Order of two Bloch levels at Γ in a tetragonal lattice with space group P4̄2₁m

A particle in the infinite continuum has H = −∇² + V, with

V = 0.2 C₁ − 0.1 C₂ + 0.2 C₃
C₁ = cos z
C₂ = cos x sin 2z − cos y sin 2z
C₃ = sin x sin y sin 2z

The coordinates are the phases bᵢ·r of the cell's reciprocal basis, so ∇² = ∂x² + ∂y² + 0.25∂z², with energies in units of ħ²b₁²/2m. Reciprocal vectors G = (h, j, l) have integer entries, and |G|² = h² + j² + 0.25l².

At Bloch vector k = (0, 0, 0), sector A is even under (x, y, z) → (y + π, x + π, z), and odd under (−y + π, −x + π, z). Sector B is odd under (−y + π, −x + π, z) and (−x + π, y + π, −z). Bound their lowest levels, E_A and E_B, and Δ = E_B − E_A.

Bounds are rounded outwards (lower ones down, upper ones up). Percentages, and bounds on Δ for this V, come from the printed numbers.

Term by term V ≥ −(0.2×1 + 0.1×2 + 0.2×1) = −0.6, and subdividing the cell proves V ≥ v = −0.401.

Sector A has symmetrized waves of kinetic energy 1, 1.25, 1.25, …, of which 18 are needed.

function | kinetic energy t | mean square
f₁ = sin x − sin y | 1 | 1
f₂ = sin x sin z − sin y sin z | 1.25 | 1/2
f₃ = sin x cos z − sin y cos z | 1.25 | 1/2
f₄ = sin x sin 2z − sin y sin 2z | 2 | 1/2
f₅ = sin x cos 2z − sin y cos 2z | 2 | 1/2
f₆ = sin(x + y) sin z | 2.25 | 1/4
f₇ = sin(x + y) sin 2z | 3 | 1/4
f₈ = sin x sin 3z − sin y sin 3z | 3.25 | 1/2
f₉ = sin 2x sin z + sin 2y sin z | 4.25 | 1/2
f₁₀ = sin(x + y) sin 3z | 4.25 | 1/4
f₁₁ = sin 2x sin 2z + sin 2y sin 2z | 5 | 1/2
f₁₂ = sin(2x + y) sin z − sin(x + 2y) sin z | 5.25 | 1/2
f₁₃ = sin(2x − y) sin z + sin(x − 2y) sin z | 5.25 | 1/2
f₁₄ = sin(2x + y) sin 2z − sin(x + 2y) sin 2z | 6 | 1/2
f₁₅ = sin(2x − y) sin 2z + sin(x − 2y) sin 2z | 6 | 1/2
f₁₆ = sin 2x sin 3z + sin 2y sin 3z | 6.25 | 1/2
f₁₇ = sin(2x + y) sin 3z − sin(x + 2y) sin 3z | 7.25 | 1/2
f₁₈ = sin(2x − y) sin 3z + sin(x − 2y) sin 3z | 7.25 | 1/2

C₁f₁ = f₃
C₂f₁ = −f₇ + (1/2) f₁₁
C₃f₁ = −(1/2) f₄ − (1/4) f₁₄ + (1/4) f₁₅
Vf₁ = 0.2 f₃ − 0.1 f₄ + 0.1 f₇ − 0.05 f₁₁ − 0.05 f₁₄ + 0.05 f₁₅
C₁f₃ = (1/2) f₁ + (1/2) f₅
C₂f₃ = −(1/2) f₆ + (1/4) f₉ − (1/2) f₁₀ + (1/4) f₁₆
C₃f₃ = −(1/4) f₂ − (1/4) f₈ − (1/8) f₁₂ + (1/8) f₁₃ − (1/8) f₁₇ + (1/8) f₁₈
Vf₃ = 0.1 f₁ − 0.05 f₂ + 0.1 f₅ + 0.05 f₆ − 0.05 f₈ − 0.025 f₉ + 0.05 f₁₀ − 0.025 f₁₂ + 0.025 f₁₃ − 0.025 f₁₆ − 0.025 f₁₇ + 0.025 f₁₈

So f₁ has energy θ = 1, and squared couplings (after normalization) w₃ = 0.2²/2 = 0.02, w₄ = 0.1²/2 = 0.005, w₇ = 0.1²/4 = 0.0025, w₁₁ = 0.05²/2 = 0.00125, w₁₄ = 0.05²/2 = 0.00125 and w₁₅ = 0.05²/2 = 0.00125. Orthogonal to f₁ and f₃, H ≥ t + v ≥ 1.25 − 0.401 = 0.849. So E = 0.839 is a lower bound if the Schur complement of H − E on f₁ and f₃ is nonnegative. Each other function lowers that by at most the product of its couplings over t + v − E, which leaves [[a, b], [b, c]], with
a = 0.161 − 0.005/0.76 − 0.0025/1.76 − 0.00125/3.76 − 0.0025/4.76 ≥ 0.1521
c = 0.2055 − 0.00125/0.01 − 0.005/0.76 − 0.000625/1.01 − 0.00125/2.01 − 0.0009375/3.01 − 0.000625/4.01 − 0.0003125/5.01 − 0.000625/6.01 ≥ 0.072
b = 0.1
As a > 0 and ac ≥ b², E_A ≥ 0.839. From above, f₁ + u f₃ has energy (1 + 0.2 u + 0.625 u²)/(1 + 0.5 u²), and u = −0.64 gives E_A ≤ 0.937.

Sector B starts at t = 1, 1.25, 2, …, of which nine are needed.

function | t | mean square
g₁ = cos x + cos y | 1 | 1
g₂ = cos x cos z + cos y cos z | 1.25 | 1/2
g₃ = cos x cos 2z + cos y cos 2z | 2 | 1/2
g₄ = cos 2x sin z − cos 2y sin z | 4.25 | 1/2
g₅ = cos 2x sin 2z − cos 2y sin 2z | 5 | 1/2
g₆ = sin 2x sin y sin z + sin x sin 2y sin z | 5.25 | 1/4
g₇ = sin 2x sin y sin 2z + sin x sin 2y sin 2z | 6 | 1/4
g₈ = cos 2x sin 3z − cos 2y sin 3z | 6.25 | 1/2
g₉ = sin 2x sin y sin 3z + sin x sin 2y sin 3z | 7.25 | 1/4

C₁g₁ = g₂
C₂g₁ = (1/2) g₅
C₃g₁ = (1/2) g₇
Vg₁ = 0.2 g₂ − 0.05 g₅ + 0.1 g₇
C₁g₂ = (1/2) g₁ + (1/2) g₃
C₂g₂ = (1/4) g₄ + (1/4) g₈
C₃g₂ = (1/4) g₆ + (1/4) g₉
Vg₂ = 0.1 g₁ + 0.1 g₃ − 0.025 g₄ + 0.05 g₆ − 0.025 g₈ + 0.05 g₉

Here θ = 1, and w₂ = 0.2²/2 = 0.02, w₅ = 0.05²/2 = 0.00125 and w₇ = 0.1²/4 = 0.0025. Keeping g₁ and g₂, with E = 0.932 below 2 − 0.401:
a = 0.068 − 0.00125/3.667 − 0.0025/4.667 ≥ 0.0671
c = 0.159 − 0.005/0.667 − 0.0003125/2.917 − 0.000625/3.917 − 0.0003125/4.917 − 0.000625/5.917 ≥ 0.151
b = 0.1
As a > 0 and ac ≥ b², E_B ≥ 0.932. From above, g₁ + u g₂ has energy (1 + 0.2 u + 0.625 u²)/(1 + 0.5 u²), and u = −0.64 gives E_B ≤ 0.937.

So far −0.005 ≤ Δ ≤ 0.098, which leaves the order open. Now let P project on a sector's n functions of least kinetic energy, listed above or not. Ritz's upper bound ignores the rest. Schur's lower bound keeps the couplings to them, but lowers V to −0.401 among them. Aronszajn's lowers W = V + 0.401 ≥ 0 to WP(PWP)⁻¹PW, and also bounds the second level, which Temple's inequality needs.

sector | n | Ritz (upper) | Schur | Aronszajn | Temple | (upper − best lower)/splitting | time
A | 1 | 1.00 | 0.76 | 0.79 | no bound | 2682% | 5 ms
A | 3 | 0.935 | 0.921 | 0.922 | 0.885 | 166% | 5 ms
A | 8 | 0.9283 | 0.9256 | 0.9256 | 0.9041 | 34% | 5 ms
A | 23 | 0.92651 | 0.92594 | 0.92595 | 0.91738 | 7.2% | 7 ms
A | 55 | 0.92598129 | 0.92598102 | 0.92598102 | 0.92597250 | 0.0034% | 15 ms
A | 123 | 0.92598105 | 0.92598103 | 0.92598103 | 0.92598077 | 0.00026% | 42 ms
B | 1 | 1.00 | 0.76 | 0.79 | 0.75 | 2682% | 4 ms
B | 3 | 0.93464 | 0.93375 | 0.93375 | 0.92436 | 11% | 4 ms
B | 8 | 0.93434 | 0.93377 | 0.93378 | 0.92717 | 7.2% | 5 ms
B | 20 | 0.93381144 | 0.93381131 | 0.93381131 | 0.93380813 | 0.0017% | 5 ms

Hence 0.00783026 ≤ Δ ≤ 0.00783041, and A is lower. Among all the levels at this k (uncertified), E_A is shared by bands 5 and 6 and E_B is band 7.

First-order perturbation theory gives Δ = 0, missing the splitting. Second order gives 1 − 0.02/0.25 − 0.005/1 − 0.0025/2 − 0.00125/4 − 0.0025/5 ≈ 0.9129 for A, which is provably too low, by about 167% of |Δ|. For B it gives 1 − 0.02/0.25 − 0.00125/4 − 0.0025/5 ≈ 0.9192, which is provably too low, by about 187% of |Δ|.

By Hellmann–Feynman, ⟨C⟩ is a level's slope in that term's amplitude. Every term has mean 0 in f₁ and g₁. The means in the converged states are uncertified, and the last column is proved.

term | mean in state A | in state B | Δ without the term
C₁ | −0.56 | −0.55 | [0.00623, 0.00624]
C₂ | 0.03 | 0.01 | [0.00651, 0.00652]
C₃ | −0.07 | −0.01 | [0.00130, 0.00131]